Contact forces on a line: energy bounds for ABCD with masses 4 : 6 : 2 : 3

Particles on a continuous line, at zero total momentum, have H = Σpᵢ²/2mᵢ − Σgᵢⱼ δ(xᵢ − xⱼ), with ħ = 1, masses m_A = 4, m_B = 6, m_C = 2 and m_D = 3, and couplings g_AB = 1, g_AC = 1, g_AD = 4, g_BC = 2, g_BD = 2 and g_CD = 1. Bound the bottom E of the spectrum of ABCD, and test its stability.

Bounds given as decimals are rounded outwards (lower ones down, upper ones up), and decimal values of ε down. Percentages come from the printed numbers.

Pairs. If the kinetic energy is shared out as Σaᵢⱼpᵢⱼ², with pᵢⱼ conjugate to xᵢ − xⱼ, each attractive pair contributes at least −g²/4a. With μ the reduced mass, the naive a = 1/(6μ) drops the pairs' overall motion, and Hall and Post's a = (mᵢ + mⱼ)/(2μΣm) does not. Their optimized version also mixes spectators' momenta into each pᵢⱼ (particles are numbered alphabetically). Percentages are gaps to the best upper bound, relative to its size.
The attractive pairs AB, AC, AD, BC, BD and CD get a = (5/72, 1/8, 7/72, 1/9, 1/12, 5/36) and E ≥ −18/5 − 2 − 288/7 − 9 − 12 − 9/5 = −2434/35 (117%), or a = (5/36, 3/20, 49/360, 8/45, 3/20, 5/36) and E ≥ −9/5 − 5/3 − 1440/49 − 45/8 − 20/3 − 9/5 ≥ −46.95 (46%). With p₁₂ = (p₁ − p₂)/2 − (2/23)p₃ + (5/46)p₄, p₁₃ = (p₁ − p₃)/2 + (10/47)p₂ + (15/47)p₄, p₁₄ = (p₁ − p₄)/2 + (1/36)p₃, p₂₃ = (p₂ − p₃)/2 + (12/43)p₁ + (25/86)p₄, p₂₄ = (p₂ − p₄)/2 − (5/46)p₁ + (5/46)p₃ and p₃₄ = (p₃ − p₄)/2 − (29/96)p₁ − (5/24)p₂, the shares can be a = (0.074010, 0.10397, 0.25136, 0.19645, 0.14155, 0.098779), rounded down, and E ≥ −36.39 (13%).

Orderings. Cut space into the orderings of the particles, and split each contact's g into shares y and y′ for the two orderings that meet there. In one ordering, give the particles numbers u that step up by y from left to right. Completing the squares |∂ᵢΨ + 2mᵢuᵢΨ|², with Σmu shifted to 0, absorbs those shares and leaves the energy ε = −2[Σmu² − (Σmu)²/Σm], so E ≥ min ε. One choice is y = g/2. Another is Barta's, 2mᵢuᵢ = −∂ᵢ ln ψ for ψ = exp(−Σκᵢⱼ|xᵢ − xⱼ|) with κ = μg, and then ε is ψ's local energy. Mirror images are counted together.
Here κ = 12/5 (AB), 4/3 (AC), 48/7 (AD), 3 (BC), 4 (BD) and 6/5 (CD).
ordering | ε for y = g/2 | 2mu from ψ | its ε
ABCD | −84/5 | −1112/105, −23/5, 47/15, 422/35 | −637/15
ABDC | −223/15 | −1112/105, −23/5, 338/35, 83/15 | −38.99
ACBD | −74/3 | −1112/105, −43/15, 7/5, 422/35 | −607/15
ACDB | −313/15 | −1112/105, −43/15, 142/35, 47/5 | −26.19
ADBC | −892/15 | −1112/105, 58/35, 17/5, 83/15 | −485/21
ADCB | −892/15 | −1112/105, 58/35, −7/15, 47/5 | −21.90
BACD | −148/15 | −47/5, −608/105, 47/15, 422/35 | −803/21
BADC | −652/15 | −47/5, −608/105, 338/35, 83/15 | −34.76
BCAD | −748/15 | −47/5, 7/15, −328/105, 422/35 | −493/15
BDAC | −937/15 | −47/5, −142/35, 832/105, 83/15 | −25.61
CABD | −178/15 | −83/15, −832/105, 7/5, 422/35 | −39.90
CBAD | −36 | −83/15, −17/5, −328/105, 422/35 | −511/15
Halving is limited by BDAC, where u = (0, 1, 3, 7/2) and E ≥ −2[127/2 − 22²/15] = −937/15 (94%). Barta's choice is limited by ABCD, and gives E ≥ −637/15 (32%).

Best shares. Maximizing min ε, with y + y′ ≥ g at each contact, is a convex problem, whose solution is rounded here. The last column compares its multipliers with the orderings' probabilities in the best one-term trial state, each rounded so that they add up to 1.
ordering | y | ε | probability
ABCD | 0.778, 1.094, 1.01 | −32.32 | 0.053 / 0.043
ABDC | 0.871, 1.729, −0.01 | −32.31 | 0.100 / 0.092
ACBD | 0.519, 0.906, 1.523 | −32.30 | 0.056 / 0.046
ACDB | 0.729, 1.237, 0.477 | −32.33 | 0.049 / 0.055
ADBC | 1.789, 0.271, 1.047 | −32.32 | 0.120 / 0.139
ADCB | 1.86, −0.237, 0.953 | −32.31 | 0.063 / 0.078
BACD | 0.222, 1.254, 1.156 | −32.31 | 0.051 / 0.047
BADC | 0.129, 2.182, −0.156 | −32.32 | 0.104 / 0.102
BCAD | 0.939, −0.254, 2.14 | −32.31 | 0.069 / 0.071
BDAC | 0.289, 1.818, 0.271 | −32.32 | 0.100 / 0.109
CABD | 0.481, 0.936, 1.711 | −32.33 | 0.104 / 0.091
CBAD | 1.061, 0.064, 2.211 | −32.32 | 0.131 / 0.127
So E ≥ −32.33, and with six decimals in y, E ≥ −32.32 (0.62%, 0.1 s).

Upper bounds. The state exp(−Σ c × gap between neighbours) is continuous if each rate c depends only on the two groups that the gap separates, and an ordering then has weight Π1/c, as does its mirror image.
Barta's ψ has c = 1112/105 (A|BCD), 47/5 (B|ACD), 83/15 (C|ABD), 422/35 (D|ABC), 319/21 (AB|CD), 471/35 (AC|BD) and 134/15 (AD|BC), and the weighted mean of its unrounded ε gives E ≤ −31.73. Rates (11, 10, 5.6, 12, 15, 14, 10) give −31.93, and a sum of six such terms gives −32.12 (7.4 s).

Result. The same method bounds the fragments, whose energies are the break-up thresholds. For the whole cluster, −32.32 ≤ E ≤ −32.12. The thresholds obey E(ABD) ≥ −23.21, E(BC) + E(AD) ≥ −16.72, E(ACD) ≥ −16.30 and E(BCD) ≥ −9.36, and the rest are no lower than the last, so ABCD is stable by at least 8.9.